A Jastrow factor for the transverse-field Ising model on the complete bipartite graph of 2 + 3 sites

Each site has a spin ½ with Pauli matrices X, Y, Z, and a string is a product of these. Enclose the lowest eigenvalue E₀ of
  (a) H = −Z₁Z₃ − Z₁Z₄ − Z₁Z₅ − Z₂Z₃ − Z₂Z₄ − Z₂Z₅ − 2X₁ − 2X₂ − 2X₃ − 2X₄ − 2X₅
  (b) H = −4Z₁Z₃ − 4Z₁Z₄ − 4Z₁Z₅ − 4Z₂Z₃ − 4Z₂Z₄ − 4Z₂Z₅ − 2X₁ − 2X₂ − 3X₃ − 3X₄ − 3X₅

Bounds are rounded outwards (lower ones down, upper ones up). Percentages come from the rounded numbers as printed.

(a) Call a bond broken if its ZZ term is positive, and let ψ be the product of a factor x for each broken bond. No off-diagonal element of H is positive, so the least value of Hψ/ψ is a lower bound (Barta). Flipping a spin multiplies ψ by x for each of its bonds that breaks, and by 1/x for each that heals. Divide the size of each ZZ coupling into shares for its first and second site. Then Hψ/ψ is a sum over sites of a field term, the coefficient of X times those factors, and a bond term, the shares of the broken bonds minus those of the others. Each site can be minimized separately. Take
bond | x | shares of its two sites
1–3 | 4/5 | 1/2, 1/2
1–4 | 4/5 | 1/2, 1/2
1–5 | 4/5 | 1/2, 1/2
2–3 | 4/5 | 1/2, 1/2
2–4 | 4/5 | 1/2, 1/2
2–5 | 4/5 | 1/2, 1/2
Each line names a site's bonds, and gives its field term plus its bond term for every pattern, in binary order with 1 for broken (00, 01, 10, 11 for two bonds):
  sites 1 (1–3, 1–4, 1–5) and 2 (2–3, 2–4, 2–5), x = (4/5, 4/5, 4/5), shares (1/2, 1/2, 1/2): −128/125 − 3/2, −8/5 − 1/2, −8/5 − 1/2, −5/2 + 1/2, −8/5 − 1/2, −5/2 + 1/2, −5/2 + 1/2, −125/32 + 3/2; least −631/250
  sites 3 (1–3, 2–3), 4 (1–4, 2–4) and 5 (1–5, 2–5), x = (4/5, 4/5), shares (1/2, 1/2): −32/25 − 1, −2, −2, −25/8 + 1; least −57/25
So E₀ ≥ −631/250 − 631/250 − 57/25 − 57/25 − 57/25 = −11.888.

For an upper bound, start from the state with X₁ = X₂ = X₃ = X₄ = X₅ = 1. With c = cos θ and s = sin θ, U = exp(iθG/2) has U†PU = cP + i·sPG if P anticommutes with G. Apply U in turn for
  G = Z₁Y₃, c₁ = 24/25, s₁ = 7/25
  G = Z₁Y₄, c₂ = 24/25, s₂ = 7/25
  G = Y₂Z₄, c₃ = 24/25, s₃ = 7/25
  G = Z₁Y₅, c₄ = 24/25, s₄ = 7/25
Only products of the fixed strings have nonzero means in the starting state, so ⟨Z₁Z₃⟩ = s₁ = 7/25, ⟨Z₁Z₄⟩ = s₂ = 7/25, ⟨Z₁Z₅⟩ = s₄ = 7/25, ⟨Z₂Z₃⟩ = s₁s₂s₃ = 343/15625, ⟨Z₂Z₄⟩ = s₃ = 7/25, ⟨Z₂Z₅⟩ = s₂s₃s₄ = 343/15625, ⟨X₁⟩ = c₁c₂c₄ = 13824/15625, ⟨X₂⟩ = c₃ = 24/25, ⟨X₃⟩ = c₁ = 24/25, ⟨X₄⟩ = c₂c₃ = 576/625, ⟨X₅⟩ = c₄ = 24/25. This gives ⟨H⟩ = −7/25 − 7/25 − 7/25 − 343/15625 − 7/25 − 343/15625 − 2·(13824/15625) − 2·(24/25) − 2·(24/25) − 2·(576/625) − 2·(24/25) ≤ −10.5365.

Hence −11.888 ≤ E₀ ≤ −10.5365, a gap of 13% of the trial energy's depth below the spectrum's mean (at 0). Numerically (uncertified) E₀ ≈ −10.8888, so the lower bound has 74% of the slack.

(b) Take
bond | x | shares of its two sites
1–3 | 3/5 | 7/4, 9/4
1–4 | 3/5 | 7/4, 9/4
1–5 | 3/5 | 7/4, 9/4
2–3 | 3/5 | 7/4, 9/4
2–4 | 3/5 | 7/4, 9/4
2–5 | 3/5 | 7/4, 9/4
The site terms are
  sites 1 (1–3, 1–4, 1–5) and 2 (2–3, 2–4, 2–5), x = (3/5, 3/5, 3/5), shares (7/4, 7/4, 7/4): −54/125 − 21/4, −6/5 − 7/4, −6/5 − 7/4, −10/3 + 7/4, −6/5 − 7/4, −10/3 + 7/4, −10/3 + 7/4, −250/27 + 21/4; least −2841/500
  sites 3 (1–3, 2–3), 4 (1–4, 2–4) and 5 (1–5, 2–5), x = (3/5, 3/5), shares (9/4, 9/4): −27/25 − 9/2, −3, −3, −25/3 + 9/2; least −279/50
So E₀ ≥ −2841/500 − 2841/500 − 279/50 − 279/50 − 279/50 = −28.104.

For an upper bound, take these blocks side by side (unnormalized, with Z = 1 on ↑):
  7|↑⟩ + |↓⟩ on site 1, with ⟨X₁⟩ = 7/25, ⟨Z₁⟩ = 24/25
  7|↑⟩ + |↓⟩ on site 2, with ⟨X₂⟩ = 7/25, ⟨Z₂⟩ = 24/25
  5|↑⟩ + |↓⟩ on site 3, with ⟨X₃⟩ = 5/13, ⟨Z₃⟩ = 12/13
  5|↑⟩ + |↓⟩ on site 4, with ⟨X₄⟩ = 5/13, ⟨Z₄⟩ = 12/13
  5|↑⟩ + |↓⟩ on site 5, with ⟨X₅⟩ = 5/13, ⟨Z₅⟩ = 12/13
A term's mean is the product of its parts' means in the blocks. This gives ⟨H⟩ = −4·(24/25)·(12/13) − 4·(24/25)·(12/13) − 4·(24/25)·(12/13) − 4·(24/25)·(12/13) − 4·(24/25)·(12/13) − 4·(24/25)·(12/13) − 2·(7/25) − 2·(7/25) − 3·(5/13) − 3·(5/13) − 3·(5/13) = −8401/325 ≤ −25.8492.

Hence −28.104 ≤ E₀ ≤ −25.8492, a gap of 8.7% of the trial energy's depth below the spectrum's mean (at 0). Numerically E₀ ≈ −26.0445, so the lower bound has 91% of the slack.